A spin glass with local fields on the square lattice, repeating every 24 sites

The infinite square lattice consists of the integer points (x, y), with metric R² = x² + y². Spins σ = ±1 have H = −Σ J σσ′ − Σ η σ, with bonds on the pairs at R² = 1. The couplings have periods (6,0) and (0,4). Counting x from 0 along each row, the rows y = 0 to 3 of a cell are abcdef, ghijkl, mnopqr, stuvwx. Two letters name a bond, which may cross into the next cell. Unless listed, J = 1 and η = 0.

Sample 1: J = −1 on as, ew, fx, sx; η = −1 on f; η = 1 on c, q, w; η = −2 on d, k; η = 2 on g, i, j, u.
Sample 2: J = −1 on hn, pq, wx; η = −1 on i; η = 1 on w; η = −2 on k, p; η = 2 on b, f, m.
Sample 3: J = −1 on ci, fl; η = −1 on a, t; η = 1 on o, w; η = −2 on c, d, e; η = 2 on l, x.
Sample 4: J = −1 on ab, io, jk, jp; η = −1 on a; η = 1 on e, o; η = −2 on p, u; η = 2 on j.

Bound each sample's ground-state energy per cell, E₀, over all configurations of the infinite lattice.

Per cell, E = −S + 2W, where S is the sum of the strengths |J| and |η|, and W is that sum over the broken (positive) terms. A loop with a negative product of J, or a path [a…b] with a negative product of J and its two end fields, must break one of these terms. If such loops and paths are weighted so that those through each term add to at most its strength, their total weight is at most W. Those tried here repeat no letter, paths have at most 6 terms, and loops must close in the infinite lattice.

Sample 1 has S = 64. Its shortest candidates have 3 terms ([cd], [dj], [jk], [kq]), and the best weights give W ≥ 4. Breaking cd, dj, jk, kq in every cell would pay for these, but gives abts no break. Allowing up to 4, 5, 6 terms (18, 47, 168 candidates) gives 8, 8, 9.
The certificate puts weight 1 on [cd], [dj], [jk], [kq], abts, dewv, mrxs, [fag], [glfxw]. So E₀ ≥ −64 + 2·9 = −46.
Setting σ = +1 on the whole cell breaks as, ew, fx, sx, d, f, k (a single letter is a field), so W = 9 and E₀ = −46. The shortest loops and paths proved 44% of W.

Sample 2 has S = 60. Its shortest candidates have 4 terms ([bci], [bhi], [fek], [flk], [fxw], [kew], [kqp], [kqw], [pvw], efxw, ghnm, hion, jkqp, pqwv, qrxw), and the best weights give W ≥ 7. Breaking ef, fl, hn, pq, qr, i, w in every cell would pay for these, but gives [klrm] no break. Allowing up to 5, 6 terms (24, 119 candidates) gives 15/2, 8.
The certificate puts weight 1 on ghnm, jkqp, qrxw, [bhi], [flk], [fek], [pvw], [bcuop]. So E₀ ≥ −60 + 2·8 = −44.
Setting σ = +1 on the whole cell breaks hn, pq, wx, i, k, p, so W = 8 and E₀ = −44. The shortest loops and paths proved 88% of W.

Sample 3 has S = 62. Its shortest candidate has 3 terms ([ew]), and the best weights give W ≥ 1. Breaking ew in every cell would pay for it, but gives aflg no break. Allowing up to 4, 5, 6 terms (18, 42, 166 candidates) gives 7, 7, 8.
The certificate puts weight 1 on [ew], aflg, cdji, [asx], [cuo], [ekl], [dvwx], [lrmnt]. So E₀ ≥ −62 + 2·8 = −46.
Setting σ = +1 only on l breaks ci, gl, kl, lr, o, w, x, so W = 8 and E₀ = −46. The shortest loops and paths proved 13% of W.

Sample 4 has S = 57. Its shortest candidates have 3 terms ([op], [ou]), and the best weights give W ≥ 1. Breaking o in every cell would pay for these, but gives abhg no break. Allowing up to 4, 5 terms (10, 28 candidates) gives 5, 6.
The certificate puts weight 1 on [op], abhg, dekj, hion, [afe], [jicu]. So E₀ ≥ −57 + 2·6 = −45.
Setting σ = +1 only on j breaks ab, dj, ij, io, e, o, so W = 6 and E₀ = −45. The shortest loops and paths proved 17% of W.

All this took 0.2 s, with the cell's loops and paths already listed.